Lower bounds from smaller clusters, for charges (−1, −1, −1, +4) of masses (5, 5, 5, 1)

Four point charges move in continuous three-dimensional space, with H = Σ pᵢ²/2mᵢ + Σᵢ<ⱼ qᵢqⱼ/rᵢⱼ and ħ = 1. Particles 1 to 4 have charges −1, −1, −1, +4 and masses 5, 5, 5, 1. E is the bottom of the spectrum, at zero total momentum. No exclusion principle is imposed, as if identical particles were bosons or all had different internal states. Labels such as 14 name groups of particles. Bound E by splitting H.

Bounds are rounded outwards (lower ones down, upper ones up). Gaps, and percentages of them, come from the printed numbers.

If H is split into pieces, E is at least the sum of their ground energies. An attraction −g/r with kinetic energy νk²/2, where the momentum k is conjugate to the separation, has the ground energy −g²/(2ν). An isolated pair has ν = 1/mᵢ + 1/mⱼ:
attracting pairs | g | ν | energy alone
14, 24, 34 | 4 | 1.2 | −20/3

Drop the repulsions (12, 13, 23) and divide each particle's kinetic energy equally among its attractions. Rounded down, the pairs get ν₁₄ = ν₂₄ = ν₃₄ = 8/15, so E ≥ −½[3 × 16/(8/15)] = −45.000. Tuning the shares was found to gain under 1%.

At zero total momentum p₁ can be eliminated, and any combination Σcₙpₙ with cⱼ − cᵢ = 1 (and c₁ = 0) is conjugate to the separation of i and j. A semidefinite program picks
k₁₄ = 0.5p₂ + 0.5p₃ + p₄, ν₁₄ = 0.8
k₂₄ = −0.5p₂ + 0.5p₄, ν₂₄ = 0.8
k₃₄ = −0.5p₃ + 0.5p₄, ν₃₄ = 0.8
To three decimals, Σνk² is 0.4p₂² + 0.4p₃² + 1.2p₄² + 0.4p₂·p₃ + 0.4p₂·p₄ + 0.4p₃·p₄, and twice the kinetic energy is 0.4p₂² + 0.4p₃² + 1.2p₄² + 0.4p₂·p₃ + 0.4p₂·p₄ + 0.4p₃·p₄. Unrounded, the latter minus the former is positive semidefinite. So E ≥ −½[3 × 16/0.8] = −30.000.

A triple can also keep part of a repulsion. Each takes a positive part of the kinetic form, which fixes its three ν (rounded here, with their shares of the isolated values; the rest of each is spent in triples that lack that pair). Its energy is at least inf (hφ)/φ for its Hamiltonian h and any φ > 0 (Barta). Here log φ is a polynomial of 255 terms in compactified distances, and Bernstein expansions verify the infimum. With optimized shares:
124 (and likewise 134, 234): potential −2/r₁₄ − 2/r₂₄ + 1/r₁₂, with ν₁₄ = 0.5281 (44%), ν₂₄ = 0.5281 (44%), ν₁₂ = 0.1252 (31%). Its pair 14 alone would have −3.787, and the triple is above −6.1635.
So E ≥ −3 × 6.1635 ≥ −18.491.

From above, 200 correlated Gaussians give E ≤ −17.791, in ball arithmetic. Relative to that energy:
pieces | E ≥ | gap | seconds
pairs, equal shares | −45.000 | 153% | –
pairs, mixed momenta | −30.000 | 69% | 0.01
triples | −18.491 | 3.9% | 11
Thus −18.491 ≤ E ≤ −17.791, from the row for triples. Triples close 94% of the gap that pairs leave.

The rest is uncertified. The triples' own trial energies add up to −18.451, so up to about 5.7% of their gap comes from bounding them, and the rest from the splitting. With the repulsions dropped, the best triples would give about −29.0. In the Gaussian state the repulsion is 8.43 (12, 13, 23), or 69% of the pairs' gap of 12.209.

The relaxations' optimal ⟨1/r⟩, beside the Gaussian state's:
pairs | coupling | pairs' optimum | triples' optimum | Gaussians
12, 13, 23 | +1 | dropped | 2.7 | 2.81
14, 24, 34 | −4 | 5.00 | 3.7 | 3.67